Adsorption–desorption dynamics of a lattice gas with excluded distances

Each site of an infinite chain is empty (0) or holds a particle (1). There may be no pair of particles at distance 3. A configuration's weight has a factor 2 for each particle and 1/2 for each pair of particles at distance 1. A particle leaves at rate 1, and an empty site fills at the rate new weight/old weight. Bound the generator's gap Δ in equilibrium.

All bounds are rounded outwards (lower ones down, upper ones up). The percentage width comes from the printed bounds, as does the factor after “at least”, which is rounded down.

Minus the generator is H = Σhᵢ, where hᵢ flips site i (the dot), and is a projector times the sum g of its two rates:
context | 0 → 1 | 1 → 0 | g
000·000 000·010 010·000 010·010 | 2 | 1 | 3
000·100 000·110 001·000 011·000 | 1 | 1 | 2
001·100 | 1/2 | 1 | 3/2
Elsewhere its value is forced.
The moves connect all fillings of 4 or more sites, so only constants are invariant.

Path coupling gives Δ ≥ κ if a one-site difference between two copies always heals faster, by κ, than it spreads. It spreads to a neighbour at the difference of that neighbour's two flip rates. The worst contexts, one for each net rate:
context | healing rate | spreading rates at offsets −3,−2,−1,1,2,3 | net
000000·000101 | 3 | 2, 0, 1, 0, 0, 0 | 0
000000·010000 | 3 | 2, 0, 0, 1/2, 0, 1 | −1/2
000000·000001 | 3 | 2, 0, 1, 1, 0, 0 | −1
000001·100000 | 3/2 | 2, 0, 0, 0, 0, 2 | −5/2
000000·000000 | 3 | 2, 0, 1, 1, 0, 2 | −3
So it fails.

On 2 free sites (in parentheses) between fixed ones, the nonzero blocks of H are
000(00,01,10,11)000: [[4,−2,−2,0], [−1,2,0,−1], [−1,0,2,−1], [0,−1,−1,2]], characteristic polynomial x(x − 2)(x² − 8x + 14), eigenvalues 0, 2, 4 − √2, 4 + √2
000(00,10)001 (and 11 more with this spectrum): [[2,−2], [−1,1]], eigenvalues 0, 3
000(00,01,10,11)100 (and 1 more with this spectrum): [[6,−2,−4,0], [−2,4,0,−2], [−2,0,3,−1], [0,−2,−2,4]]/2, characteristic polynomial x(2x − 5)(x² − 6x + 7), eigenvalues 0, 3 − √2, 5/2, 3 + √2
000(00,01)110 (and 5 more with this spectrum): [[1,−1], [−1,1]], eigenvalues 0, 2

On 3 free sites, the slowest blocks of H are
000(000,001,010,011,100,101,110,111)000: [[12,−4,−4,0,−4,0,0,0], [−2,8,0,−2,0,−4,0,0], [−2,0,6,−2,0,0,−2,0], [0,−2,−2,6,0,0,0,−2], [−2,0,0,0,8,−4,−2,0], [0,−2,0,0,−2,5,0,−1], [0,0,−2,0,−2,0,6,−2], [0,0,0,−2,0,−2,−2,6]]/2, characteristic polynomial x(x² − 7x + 11)(2x⁵ − 43x⁴ + 346x³ − 1300x² + 2267x − 1462), eigenvalues 0, 1.66, (7 − √5)/2, 2.56, 4.40, …
000(000,010,100,110)001 (and 1 more with this spectrum): [[4,−2,−2,0], [−1,2,0,−1], [−1,0,2,−1], [0,−1,−1,2]], characteristic polynomial x(x − 2)(x² − 8x + 14), eigenvalues 0, 2, 4 − √2, 4 + √2
000(000,001,010,011)100 (and 3 more with this spectrum): [[6,−2,−4,0], [−2,4,0,−2], [−2,0,3,−1], [0,−2,−2,4]]/2, characteristic polynomial x(2x − 5)(x² − 6x + 7), eigenvalues 0, 3 − √2, 5/2, 3 + √2
000(000,001)110 (and 11 more with this spectrum): [[1,−1], [−1,1]], eigenvalues 0, 2

The transfer matrix on 000, 001, 010, 011, 100, 101, 110, 111 is [[1,2,0,0,0,0,0,0], [0,0,1,1,0,0,0,0], [0,0,0,0,1,2,0,0], [0,0,0,0,0,0,1,1], [1,0,0,0,0,0,0,0], [0,0,1,0,0,0,0,0], [0,0,0,0,1,0,0,0], [0,0,0,0,0,0,1,0]]. From x⁸ − x⁷ − 2x⁶ + 2x⁵ − 2x⁴ − 2x³ − 2x² + 4x + 4 = 0 its top eigenvalue is 1.897, with left vector (1, 1.055, 1.252, 0.5560, 0.8965, 1.321, 0.4478, 0.2932) and right (1, 0.4483, 0.6262, 0.2239, 0.5273, 0.3302, 0.2780, 0.1466). Unrounded, these give P(0000) = 0.152, P(0001) = 0.137, P(0010) = 0.101, P(0011) = 0.036, P(0100) = 0.101, P(0101) = 0.126, P(0110) = 0.024, P(0111) = 0.012, P(1000) = 0.137, P(1010) = 0.126, P(1100) = 0.036, P(1110) = 0.012.

Upper bounds. A test function Σₓe^(ikx)uₓ gives Δ ≤ f/S, its Dirichlet form over its variance, per site. Below, [w] is 1 where the string w occurs and 0 elsewhere. For u = [0] at k = π, f sums probability × rate × |change|² over one direction of each move that contributes: (1→0) 0.3113 × 1 × 1. S is the Fourier sum of the covariances at all distances, and both come from unrounded values. The best few distinct bounds from each length of string, with k the best multiple of π/2 or π/3 for each u:
u | mean | covariance at distance 0, 1, … | k | S | f | Δ ≤
[0] | 0.689 | 0.214, −0.0485, 0.0417 | π | 1.133 | 0.3113 | 0.275
[00] | 0.426 | 0.245, 0.108, −0.0289 | π/3 | 0.6379 | 0.7525 | 1.18
[01] | 0.263 | 0.194, −0.0691, 0.0570 | π | 1.153 | 0.3833 | 0.333
[010] | 0.227 | 0.175, −0.0515, 0.0747 | π | 1.09 | 0.324 | 0.298
[101] | 0.126 | 0.110, −0.0159, 0.0542 | π | 0.5324 | 0.4050 | 0.761
[0101] | 0.126 | 0.110, −0.0159, 0.0542, −0.0159 | π | 0.5324 | 0.4050 | 0.761
Optimizing u on 4, 5, 6, 7, 9 sites (4, 6, 9, 18, 50 parameters, 0.08 s) gives Δ ≤ 0.253, 0.243, 0.243, 0.226, 0.225 at k = π.

Lower bounds. Let εₘ be the least nonzero level of m consecutive terms with the worst fixed boundary. Terms more than 3 apart commute, so their products are ≥ 0, and ‖h‖ ≤ 3. Squaring the block and adding its translates, as Knabe did, then gives Δ ≥ (mεₘ − 3² × 3)/(m − 3), which no length below makes positive. More flexibly, a semidefinite program makes Σᵢⱼhᵢhⱼ/(m − |i − j|) − γΣhᵢ/m + Y⊗1 − 1⊗Y ≥ 0 on the block, where Y acts on the excited states of m − 1 terms, within each class of strings that they connect. Over all translates Y cancels and only distant products are missing, so H² ≥ γH and Δ ≥ γ.
m | largest matrix | εₘ ≥ | that boundary | unknowns in Y | γ | seconds
4 | 12 | 0.9206 | 000…000 | 109 | fails (≈ −0.83) | 0.08
5 | 18 | 0.7368 | 000…000 | 341 | fails (≈ −0.71) | 0.1
6 | 27 | 0.6314 | 000…000 | 974 | fails (≈ −0.58) | 0.6
7 | 45 | 0.5815 | 000…000 | 2660 | 0.0961 | 7
8 | 75 | 0.5267 | 000…000 | 7198 | 0.147 | 79
9 | 125 | 0.4963 | 000…000 | – | not run | 0.1

What mattered at m = 7. Each version of that inequality is limited by a worst block state (uncertified), whose products at distance 0, 1, … add up to about the best γ, in units of its energy. With Y = 0 it has 11, 11, 14, 28, 14, 11, 11% of its energy on successive terms (averaged over degenerate states), whereas Y forces equal shares.
version | % of its energy in the leading contexts | products by distance | γ
Y = 0 | 000·010: 27.1, 010·000: 27.1, 000·000: 16.5, 010·010: 12.8, the rest: 16.5 | 2.835, −0.193, 0.030, −3.170, ≈0, ≈0, ≈0 | none
no products beyond distance 3 | 000·000: 19.0, 000·100: 14.5, 001·000: 14.5, 000·010: 11.8, the rest: 40.2 | 2.467, −0.371, 0.047, −2.672 | none
full | 000·000: 21, 000·010: 14, 010·000: 14, 000·100: 14, the rest: 37 | 2.5178, −0.4663, 0.0583, −2.1241, 0.0311, 0.0026, 0.0767 | 0.0961

So 0.147 ≤ Δ ≤ 0.225, a width of 35% of the upper bound. The level ε₉ exceeds Δ by a factor of at least 2.2.